57 particles with the image-screened repulsion 1/r − 1/√(r² + 1) in a periodic 2D cell

57 identical classical particles lie in a periodic cell of area 57, which is a 60° rhombus. They and their images interact by v(r) = 1/r − 1/√(r² + 1). Enclose e₀, the least value of the energy per particle e.

Bounds, including the one on the difference from the infinite crystal, are rounded outwards (lower ones down, upper ones up). Gaps come from the printed bounds.

The edges are 8.113, 8.113, and the wave exp(2πik·x) with indices (n₁ n₂) has k² = q/49.363, where q = n₁² + n₂² − n₁n₂. Take Ewald's split v = s + w with s = ∫ exp(−τr²) (1 − exp(−τ)) dτ/√(πτ) over τ > π, and let a hat denote the Fourier transform. Then e = b + ½ Σ s(r) + ½ Σ m ŵ(k). The first sum is over a particle's partners and images, averaged over particles, and the second over k ≠ 0, with m = |Σ exp(2πik·x)|²/3249. The constant is b = [ŵ(0) − w(0)]/2 = 1.64041963. Both sums are nonnegative, so e₀ ≥ 1.6404.

A Bravais lattice fits if its reciprocal basis has integer indices with determinant ±57. The best found are:
basis | q | first three r (partners) | ½ Σ s | ½ Σ m ŵ | e, at most
(1 8) (8 7) | 57, 57 | 1.075 (6), 1.861 (6), 2.149 (6) | 0.0192642 | 0.0181144 | 1.6777983
(5 8) (4 −5) | 49, 61 | 0.996 (2), 1.112 (2), 1.13 (2) | 0.02095 | 0.01964 | 1.68101
(1 7) (9 6) | 43, 63 | 0.933 (2), 1.13 (2), 1.216 (2) | 0.02610 | 0.02427 | 1.6908
(5 −2) (6 9) | 39, 63 | 0.889 (2), 1.13 (2), 1.373 (2) | 0.0330 | 0.0305 | 1.7040
None of 304 numerical descents beats the first.

Following Delsarte and Yudin, move a function g(x) = Σ g_k cos(2πk·x)/57 from the first sum to the second. Both stay nonnegative if g lies below s summed over images and g_k ≥ −ŵ(k), and the bound rises by [g₀ − g(0)]/2. Linear programs find g, and Taylor bounds on boxes prove the inequality. Gaps are relative to the 0.0374 between b and the upper bound. Unused waves have g_k = 0, so their ½ Σ m ŵ is dropped, which is listed for the best trial on the same scale. The relaxed (dual) optimum can give an unused wave an impossible m ≤ −0.002, and the first with k² < 5.5 is named.
q up to | waves | lower bound | gap | dropped | violated | seconds
16 | 60 | 1.6440 | 90% | 48% | m(5 3) = −0.22 | 0.1
31 | 120 | 1.6558 | 59% | 48% | m(6 6) = −0.26 | 0.2
52 | 198 | 1.6592 | 50% | 48% | m(9 8) = −0.060 | 0.2
109 | 396 | 1.677609 | 0.51% | under 0.1% | m(11 10) = −0.013 | 1.1 (second of two passes)
163 | 594 | 1.6777920 | 0.017% | under 0.1% | – | 1.3 (second of two passes)
247 | 912 | 1.6777968 | 0.0040% | under 0.1% | – | 1.7
So 1.6777968 ≤ e₀ ≤ 1.6777983. The smallest gaps also reflect the solver's tolerance, which tightens from row to row.

Some waves of the best certificate, with m averaged over those related by symmetry (uncertified; 0 means zero within the solvers' tolerance):
indices | number | q | k | ŵ | ŵ + g_k | m, relaxed | m, trial
(1 1) | 6 | 1 | 0.142 | 2.20 | 2.24 | 0 | 0
(2 1) | 6 | 3 | 0.247 | 1.32 | 1.35 | 0 | 0
(2 2) | 6 | 4 | 0.285 | 1.09 | 1.11 | 0 | 0
(6 5) | 12 | 31 | 0.792 | 0.0526 | 0.0316 | 0 | 0
(6 6) | 6 | 36 | 0.854 | 0.0339 | 0.0154 | 0 | 0
(7 4) | 12 | 37 | 0.866 | 0.0311 | 0.0118 | 0 | 0
(7 5) | 12 | 39 | 0.889 | 0.0262 | 0.00861 | 0 | 0
(7 6) | 12 | 43 | 0.933 | 0.0187 | 0.00416 | 0 | 0
(8 4) | 6 | 48 | 0.986 | 0.0124 | 6.9×10⁻⁵ | 0 | 0
(7 7) | 6 | 49 | 0.996 | 0.0114 | 0.00090 | 0 | 0
(8 5) | 12 | 49 | 0.996 | 0.0114 | 0.00012 | 0 | 0
(8 6) | 12 | 52 | 1.026 | 0.00898 | 1.9×10⁻⁸ | 0 | 0
(8 7) | 12 | 57 | 1.075 | 0.00604 | 0 | 0.50 | 0.50
(9 5) | 12 | 61 | 1.112 | 0.00441 | 1.2×10⁻⁸ | 0 | 0
(9 6) | 12 | 63 | 1.130 | 0.00377 | 0.00021 | 0 | 0
(8 8) | 6 | 64 | 1.139 | 0.00349 | 0.00029 | 0 | 0
(9 7) | 12 | 67 | 1.165 | 0.00277 | 0.00070 | 0 | 0
(9 8) | 12 | 73 | 1.216 | 0.00175 | 0.0011 | 0 | 0
(10 5) | 6 | 75 | 1.233 | 0.00151 | 0.0016 | 0 | 0
(10 6) | 12 | 76 | 1.241 | 0.00140 | 0.0018 | 0 | 0

The infinite triangular crystal has e = 1.67779822. The trial matches that, and nothing in this cell is more than 1.5×10⁻⁶ lower.